A ring of 25 squares around 1/4 of a flux quantum

· · · · · A · ·
B C D E F G H ·
I J K ○ ○ ○ L M
N O P Q R S T U
· · · V W X Y ·

A flux f = 1/4 threads the hole ○, and the lettered unit squares are field-free, with Neumann walls. Bound the lowest eigenvalue λ₁ of the continuum magnetic Laplacian.

Bounds, including those on the difference between two levels, are rounded outwards (lower ones down, upper ones up). Gaps and that difference come from the printed bounds.

For an upper bound, let ψ have constant modulus, and let its phase change only across the strips from the hole to the outside: E and F of length 1; AG, LM, QV, RW and SX of length 2; IJK of length 3. They add like resistors, to Σ1/length = 29/6, so λ₁ ≤ (π/2)²/(25×29/6) ≤ 0.0205.

From below, split ψ into its means on the squares and a remainder, which costs at least π². That gives 1/λ₁ ≤ 1/a + 1/π², where a is the lowest level of the squares' graph Laplacian, with the phase π/2 on PQ. Less 0.0098, that matrix has these Gaussian pivots:

square | neighbours | diagonal | pivot
A | G | 0.9902 | 0.990
B | C I | 1.9902 | 1.990
C | B D J | 2.9902 | 2.488
D | C E K | 2.9902 | 2.588
E | D F | 1.9902 | 1.604
F | E G | 1.9902 | 1.367
G | A F H | 2.9902 | 1.249
H | G L | 1.9902 | 1.189
I | B J N | 2.9902 | 2.363
J | C I K O | 3.9902 | 2.838
K | D J P | 2.9902 | 1.838
L | H M T | 2.9902 | 2.136
M | L U | 1.9902 | 1.522
N | I O | 1.9902 | 1.423
O | J N P | 2.9902 | 1.411
P | K O Q | 2.9902 | 1.056
Q | P R V | 2.9902 | 2.043
R | Q S W | 2.9902 | 2.501
S | R T X | 2.9902 | 2.590
T | L S U Y | 3.9902 | 2.971
U | M T | 1.9902 | 0.743
V | Q W | 1.9902 | 1.381
W | R V X | 2.9902 | 1.408
X | S W Y | 2.9902 | 1.353
Y | T X | 1.9902 | 0.00011

All 25 are positive, so a > 0.0098 and λ₁ ≥ 0.00979. On Crouzeix–Raviart triangles of diameter h:

h | edges | Liu's bound | linear Ritz | gap/Ritz | time
1 | 167 | 0.0105 | 0.0130 | 19% | 20 ms
1/2 | 634 | 0.01122 | 0.01222 | 8.2% | 40 ms
1/4 | 2468 | 0.01151 | 0.01191 | 3.4% | 80 ms
1/8 | 9736 | 0.01162 | 0.01179 | 1.4% | 0.4 s

Given Liu's bound on a higher level, Lehmann–Goerisch with quartic elements encloses two.

f | graph bound | given | λ₁ | λ₂ | strips' bound
1/12 | 0.00110 | λ₃ ≥ 0.255 | 0.001326 to 0.001327 | 0.1294 to 0.1295 | π²/4350 ≤ 0.00227
1/6 | 0.00440 | λ₃ ≥ 0.267 | 0.005271 to 0.005272 | 0.1169 to 0.1170 | 2π²/2175 ≤ 0.00908
1/4 | 0.00979 | λ₃ ≥ 0.282 | 0.01170 to 0.01171 | 0.1009 to 0.1010 | 3π²/1450 ≤ 0.0205
1/3 | 0.0169 | λ₃ ≥ 0.296 | 0.02031 to 0.02032 | 0.08415 to 0.08416 | 8π²/2175 ≤ 0.0364
5/12 | 0.0251 | λ₃ ≥ 0.305 | 0.03008 to 0.03009 | 0.06907 to 0.06908 | π²/174 ≤ 0.0568
1/2 | 0.0302 | λ₃ ≥ 0.309 | 0.03607 to 0.03608 | 0.06125 to 0.06126 | 6π²/725 ≤ 0.0817

At f = 1/2 they avoid crossing by 0.0251 to 0.0252, and the lower quartic state has these probabilities, in percent and uncertified:

  ·   ·   ·   ·   · 0.1   ·   ·
5.9 5.3 3.9 1.8 0.3 0.1 0.8   ·
6.1 5.7 5.0   ○   ○   ○ 2.1 2.6
6.3 6.0 5.7 5.7 5.3 4.5 3.5 3.1
  ·   ·   · 5.7 5.4 4.8 4.3   ·